Temple's bound for an excited level of an electron and 5 charges in a centred square

Centre 1 (charge 1) is at (0,0,0); centres 2–5 (charge −0.1) are at height z = 0, 3 from the z axis, at azimuths 0°, 90°, 180° and 270°. They are held fixed. An electron in ℝ³, at distances r₁, …, r₅ from them, has H = −½Δ − 1/r₁ + 0.1/r₂ + 0.1/r₃ + 0.1/r₄ + 0.1/r₅ in atomic units. We enclose the lowest level E that transforms like xy under D₄h, about the centroid, from a trial function's mean ⟨H⟩ and variance σ².

Bounds are rounded outwards (lower ones down, upper ones up), and gaps come from the printed numbers. Each basis's ⟨H⟩ and Eckart's numerator are rounded up, and ρ and Eckart's denominator down.

The point group D₄h makes the sites within {2–5} equivalent. The distances, which the sums use unrounded, are
site | to 1 | to 2 | to 3 | to 4 | to 5 | others' charge/distance, summed
1 | 0 | 3 | 3 | 3 | 3 | −0.133
2 | 3 | 0 | 4.24 | 6 | 4.24 | 0.270

All trial functions below have E's symmetry. If ρ is at most the next level of that symmetry, then ⟨(H−E)(H−ρ)⟩ ≥ 0, so E ≥ ⟨H⟩ − σ²/(ρ − ⟨H⟩) once ⟨H⟩ < ρ. Birman–Schwinger with N Sturmian shells on each of the 5 sites and a bounded tail certifies these floors under the first three such levels:
N | lowest | second | third | time
2 | −0.0556 | −0.0556 | −0.0556 | 2 ms
4 | −0.0207 | −0.0201 | −0.0201 | 20 ms
6 | −0.0199 | −0.0114 | −0.0103 | 40 ms
8 | −0.0199 | −0.0112 | −0.00722 | 30 ms
12 | −0.0199 | −0.0112 | −0.00721 | 80 ms
18 | −0.01981 | −0.01118 | −0.007204 | 1.1 s
So take ρ = −0.0112.

Now give each site Gaussians with exponents 0.001×2.5ʲ, j = 0–16 for p, 0–7 for d and 2–5 for f, and keep their combinations of that symmetry; the interval integrals take 2.6 s. Temple uses the Ritz vector, and Lehmann's bound is Temple's maximized over the basis, which grows in j or in angular momentum, whichever gives the smaller σ². The split is the percentage of σ² within 0.4 of a site, from 0.4 to 4, and beyond 4 (uncertified).
basis | size | ⟨H⟩ | σ² ≤ | split | Temple | Lehmann | its gap/(−E)
p, j≤4 | 5 | −0.019786 | 5.28×10⁻⁶ | <1/81/19 | −0.02041 | −0.01989 | 0.53%
pd, j≤4 | 15 | −0.0197992 | 3.29×10⁻⁶ | <1/88/12 | −0.020182 | −0.019857 | 0.29%
pd, j≤6 | 21 | −0.0198035 | 3.06×10⁻⁷ | 5/62/33 | −0.019840 | −0.019824 | 0.10%
pd, j≤8 | 25 | −0.01980363 | 1.32×10⁻⁷ | 4/16/80 | −0.0198190 | −0.0198130 | 0.047%
pdf, j≤8 | 33 | −0.01980468 | 7.92×10⁻⁸ | 7/28/65 | −0.0198139 | −0.0198100 | 0.027%
pdf, j≤11 | 36 | −0.01980468 | 7.51×10⁻⁸ | 3/29/68 | −0.0198135 | −0.0198096 | 0.025%
pdf, j≤16 | 41 | −0.01980468 | 7.51×10⁻⁸ | 2/29/69 | −0.0198135 | −0.0198096 | 0.025%
In the last row Temple's bound is 7.51×10⁻⁸/0.00860 ≈ 8.7×10⁻⁶ under ⟨H⟩, and doesn't beat the Sturmian floor −0.01981.

Raising the top exponent from 0.039 to 0.24 divides σ² by 11 and lifts Temple's bound by 0.00034, while the unrounded ⟨H⟩ moves by 4×10⁻⁶. In the row pd, j≤4, Lehmann's vector cuts Temple's error, measured from −0.01980468, 7.2-fold although only 47% of it is the wanted state; 53% is the last row's second Ritz state, at −0.0112.

Leaving out some of the 41 functions moves the two unrounded bounds as follows:
left out | ⟨H⟩ rises by | Lehmann falls by
j>8 | <10⁻⁸ | 4.0×10⁻⁷
exponents up to 0.0025 | 0.00021 | 0.00011
d | 2.7×10⁻⁶ | 5.4×10⁻⁵
f | 1.1×10⁻⁶ | 3.0×10⁻⁶
those on {1} | 4.3×10⁻⁷ | 2.7×10⁻⁵
those on {2–5} | 4.5×10⁻⁶ | 3.3×10⁻⁵

The second level's floor from N = 4, −0.0201, is under E itself and can't serve as ρ. With ρ = −0.0114 from N = 6, Temple's last gap would be 8.9×10⁻⁶ in place of 8.7×10⁻⁶. Lehmann's method with two levels under ρ = −0.00721 gives E ≥ −0.0198082. Its floor for the second level of this symmetry is no better than the Sturmian one, which, with the second Ritz value, puts that level in [−0.0111800, −0.0111704], which is [0.008624, 0.008638] above E. By Eckart's inequality, at most (⟨H⟩ − E)/(ρ − E) ≤ 3.6×10⁻⁶/0.00860 ≤ 0.00042 of the last Ritz vector's squared norm lies outside the true state. Altogether −0.0198082 ≤ E ≤ −0.01980468.